Lowest level of a decomino with hard, attractive and free walls

· A B C D
E F G · ·
H I J · ·

In the union of these 10 unit squares, a particle has the energy ∫|∇ψ|² + ∮αψ², so that ∂ψ/∂n + αψ = 0 on the boundary. Here α = 0 (free, or Neumann) along the right of GJ; α = −2 along the left of EH and the top of E; and α = ∞ (hard, ψ = 0) on every other wall. Bound the lowest eigenvalue λ, in the continuum, and decide its sign. Also bound s = ∫ψ² over the walls with α = −2, for the normalized ground state.

Bounds are rounded outwards (lower ones down, upper ones up). Gaps and the bounds on s come from the printed numbers.

Along a straight run of squares, the energy per unit probability is at least the lowest level of an interval with the same length and end coefficients.

direction | runs | length | α at the ends | level ≥
along x | ABCD | 4 | ∞, ∞ | 0.616
along x | EFG, HIJ | 3 | −2, 0 | −4.001
along y | AFI, BGJ | 3 | ∞, ∞ | 1.096
along y | C, D | 1 | ∞, ∞ | 9.869
along y | EH | 2 | −2, ∞ | −3.995

No square's two runs are cheaper than E's, so slicing gives λ ≥ −7.996.

From above, try a piecewise bilinear ψ with these corner values:

 ·  0  0  0  0  0
17  0  0  0  0  0
 2  0  0  0  ·  ·
 0  0  0  0  ·  ·

Summed over A to J, ∫|∇ψ|² = (0 + 0 + 0 + 0 + 1104 + 0 + 0 + 16 + 0 + 0)/6 = 560/3 and ∫ψ² = (0 + 0 + 0 + 0 + 1308 + 0 + 0 + 16 + 0 + 0)/36 = 331/9. The integral of ψ² is 620/3 where α = −2. So λ ≤ −2040/331 ≤ −6.163.

Hersch's method gives each shared edge its own number p, and adds p∫ψ² over that edge to the energy on one side and −p∫ψ² on the other, which changes nothing in total. Each square then separates into intervals with these Robin coefficients at their ends (α at walls), and λ is at least the lowest square's level. The table gives each interval's two coefficients and its ground state, with rounded constants and coordinates measured within the square, and adds up the exact levels, each rounded down.

square | x ends: ground state | y ends: ground state | level ≥
A | (∞, 3.5): sin(2.52x) | (−3.7, ∞): sinh(3.70(1−y)) | 6.340 − 13.657 = −7.317
B | (−3.5, 4.2): sinh(3.50(1−x) + 1.2) | (1.2, ∞): sin(2.09(1−y)) | −12.246 + 4.375 = −7.871
C | (−4.2, 4.2): exp(−4.2x) | (∞, ∞): sin(πy) | −17.640 + 9.869 = −7.771
D | (−4.2, ∞): sinh(4.20(1−x)) | (∞, ∞): sin(πy) | −17.625 + 9.869 = −7.756
E | (−2, 3.4): sinh(1.98(1−x) + 0.67) | (2, −2): exp(2y) | −3.921 − 4.000 = −7.921
F | (−3.4, 2.3): cosh(3.40(1−x) + 0.82) | (2.6, 3.7): sin(1.99(1−y) + 0.49) | −11.570 + 3.973 = −7.597
G | (−2.3, 0): cosh(2.34(1−x)) | (−0.6, −1.2): cosh(1.51y − 0.42) | −5.489 − 2.275 = −7.764
H | (−2, 1.2): cosh(2.02(1−x) + 0.68) | (∞, −2): sinh(1.92y) | −4.073 − 3.668 = −7.741
I | (−1.2, 3.3): sinh(1.06(1−x) + 0.33) | (∞, −2.6): sinh(2.57y) | −1.126 − 6.604 = −7.730
J | (−3.3, 0): cosh(3.31(1−x)) | (∞, 0.6): sin(1.88y) | −10.949 + 3.533 = −7.416

Hence λ ≥ −7.921, set by E. Subdividing tightens this. Each row below uses the optimal p on its grid for the lower bound, and Rayleigh–Ritz with piecewise biquadratic functions for the upper one. The best trial state's kinetic energy is 8.56. Graded parts grow as 1:3:5:… from both ends.

parts per side | numbers p | functions | lower | upper | gap/kinetic energy | time
1 | 12 | 33 | −7.916 | −7.627 | 3.4% | 8 ms
2 equal | 64 | 147 | −7.897 | −7.783 | 1.3% | 20 ms
4 graded | 288 | 615 | −7.869 | −7.818 | 0.60% | 40 ms
8 graded | 1216 | 2511 | −7.852 | −7.830 | 0.26% | 0.1 s
16 graded | 4992 | 10143 | −7.8435 | −7.8342 | 0.11% | 0.5 s

The attraction pulls λ below zero, which the bilinear trial state is the first to prove.

If α = −2 is changed to β, the old ground state shows that the new level is at most −7.8342 + (β + 2)s.

β | lower | upper | hence
−3 | −17.958 | −17.952 | s ≤ 10.2
−2.2 | −9.560 | −9.548 | s ≤ 8.63
−1.8 | −6.285 | −6.269 | s ≥ 7.74
−1 | −1.524 | −1.496 | s ≥ 6.31

The best biquadratic trial state has s = 8.20, with 51.6% along the left of EH and 48.4% along the top of E.